The fourth electron miniband of an InAs/InP superlattice with ten layers in 44.5 nm

At zero in-plane momentum, an electron's envelope u(z) has H = −(d/dz) p (d/dz) + V, with p = (38.1/m) meV nm² for a relative mass m. These model layers repeat without end:

layer | material | d (nm) | V (meV) | m
1 | InP | 3 | 600 | 0.08
2 | InAs | 5 | 0 | 0.023
3 | InP | 2.5 | 600 | 0.08
4 | InAs | 6 | 0 | 0.023
5 | InP | 3 | 600 | 0.08
6 | InAs | 6 | 0 | 0.023
7 | InP | 3 | 600 | 0.08
8 | InAs | 7 | 0 | 0.023
9 | InP | 2 | 600 | 0.08
10 | InAs | 7 | 0 | 0.023

Enclose miniband 4 for all Bloch vectors, in meV.

All bounds are rounded outwards (lower ones down, upper ones up). Widths, gaps and percentages come from the printed bounds.

A free (Neumann) cut lets u jump, so it can only lower the levels. A hard (Dirichlet) one forces u = 0, and can only raise them. Neither leaves any dependence on the Bloch vector. Cutting all ten interfaces leaves boxes with levels V + p(jπ/d)², from j = 0 if free and j = 1 if hard. Here p ≈ 476.3, 1656.5, 476.3, 1656.5, 476.3, 1656.5, 476.3, 1656.5, 476.3, 1656.5 and pπ²/d² ≈ 522.3, 654.0, 752.1, 454.1, 522.3, 454.1, 522.3, 333.7, 1175, 333.7. Rounded outwards, the free levels start 0, 0, 0, 0, 0 and the hard ones 334, 334, 455, 455, 654.

Cutting through the middles of layers 1, 3, 5, 7 and 9 leaves five wells.

between layers | lowest free levels ≥ | lowest hard levels ≤
1 and 3 | 135.25 | 165.37
3 and 5 | 111.64, 518.87 | 133.98, 647.94
5 and 7 | 114.14, 521.53 | 130.97, 633.96
7 and 9 | 90.69, 428.49 | 115.04, 536.02
9 and 1 | 90.69, 428.49 | 115.04, 536.02

Sorted, these put miniband 4 in [114.14, 133.98] and miniband 5 above 135.25, which proves a gap between them.

Each level is certified by a count. A layer's solution with end values u and w gives ⟨H − E⟩ = a(u² + w²) − 2buw, where q = √(|E − V|/p), a = pq cot qd and b = pq/sin qd (hyperbolic if E < V). Adding these forms gives an exact Schur complement, a cyclic matrix in which neighbouring interfaces couple by −b (the last by +b if u is antiperiodic). So the levels below E number Σ ⌊qd/π⌋, over layers with E > V, plus that matrix's negative pivots (Wittrick–Williams).

By Floquet theory the bottom of miniband 4 is the fourth antiperiodic level. At E = 125.8, with p and q unrounded in the later columns:

layer | E − V | q | qd | a | b
1 | −474.2 | 0.9978 | 2.994 | 477.616 | 47.747
2 | 125.8 | 0.2756 | 1.378 | 89.174 | 465.126
3 | −474.2 | 0.9978 | 2.495 | 481.742 | 78.977
4 | 125.8 | 0.2756 | 1.653 | −37.821 | 458.062
5 | −474.2 | 0.9978 | 2.994 | 477.616 | 47.747
6 | 125.8 | 0.2756 | 1.653 | −37.821 | 458.062
7 | −474.2 | 0.9978 | 2.994 | 477.616 | 47.747
8 | 125.8 | 0.2756 | 1.929 | −170.909 | 487.443
9 | −474.2 | 0.9978 | 1.996 | 493.113 | 131.616
10 | 125.8 | 0.2756 | 1.929 | −170.909 | 487.443

From the interface before layer 1, the diagonal is 306.707, 566.790, 570.916, 443.921, 439.795, 439.795, 439.795, 306.707, 322.204, 322.204 and the corner entry 487.443. These rounded entries have pivots 307, 559, 184, 410, −71.9, 472, −5.2, 744, 3.0, −516, of the same signs as the exact ones, so the count is 0 + 3 = 3 and the bottom is above 125.8.

The top of miniband 4 is the fourth periodic level. At E = 126.03:

layer | E − V | q | qd | a | b
1 | −473.97 | 0.9976 | 2.993 | 477.504 | 47.770
2 | 126.03 | 0.2758 | 1.379 | 88.659 | 465.437
3 | −473.97 | 0.9976 | 2.494 | 481.633 | 79.006
4 | 126.03 | 0.2758 | 1.655 | −38.550 | 458.539
5 | −473.97 | 0.9976 | 2.993 | 477.504 | 47.770
6 | 126.03 | 0.2758 | 1.655 | −38.550 | 458.539
7 | −473.97 | 0.9976 | 2.993 | 477.504 | 47.770
8 | 126.03 | 0.2758 | 1.931 | −171.984 | 488.211
9 | −473.97 | 0.9976 | 1.995 | 493.011 | 131.650
10 | 126.03 | 0.2758 | 1.931 | −171.984 | 488.211

From the interface before layer 1, the diagonal is 305.520, 566.163, 570.292, 443.083, 438.954, 438.954, 438.954, 305.520, 321.027, 321.027 and the corner entry −488.211. These rounded entries have pivots 306, 559, 183, 409, −75.3, 469, −9.1, 556, −107, −9.3, of the same signs as the exact ones, so the count is 0 + 4 = 4 and the top is below 126.03.

Bisecting on the same count gives the levels for each choice of cut:

cut at | bottom ≥ | top ≤ | excess over the last row's width | time
every interface | 0 | 455 | 2.1×10⁵% | –
every barrier | 114.14 | 133.98 | 8877% | 0.4 s
middle of layer 1 only | 125.671 | 126.059 | 76% | 80 ms on average
middle of layer 2 only | 125.24 | 126.88 | 642% | –
middle of layer 3 only | 124.83 | 131.62 | 2972% | –
middle of layer 4 only | 118.8 | 149.7 | 1.4×10⁴% | –
middle of layer 5 only | 119.25 | 127.22 | 3506% | –
middle of layer 6 only | 123.8 | 152.2 | 1.3×10⁴% | –
middle of layer 7 only | 123.34 | 128.56 | 2262% | –
middle of layer 8 only | 117.9 | 152.2 | 1.5×10⁴% | –
middle of layer 9 only | 125.676 | 126.159 | 119% | –
middle of layer 10 only | 118.1 | 151.7 | 1.5×10⁴% | –
no cut | 125.805 | 126.026 | – | 84 ms

The free cut in layer 5 loses about 6.6 at the bottom. Adding γu² just after it and subtracting γu² just before it changes nothing in the uncut crystal, but makes the bound 124.955 at γ = 1300, 125.804 at γ = 2600 and 124.997 at γ = 5100 meV nm. These γ are chosen from the uncut crystal's edge state, as about half, once and twice its p(du/dz)/u ≈ 2572 there.

With no cut, the bottom is also at most 125.806 and the top at least 126.025, so the width lies in [0.219, 0.221]. Miniband 3 ends in [117.900, 117.901], so the gap below lies in [7.904, 7.906]. Miniband 5 starts in [152.202, 152.203], so the gap above lies in [26.176, 26.178].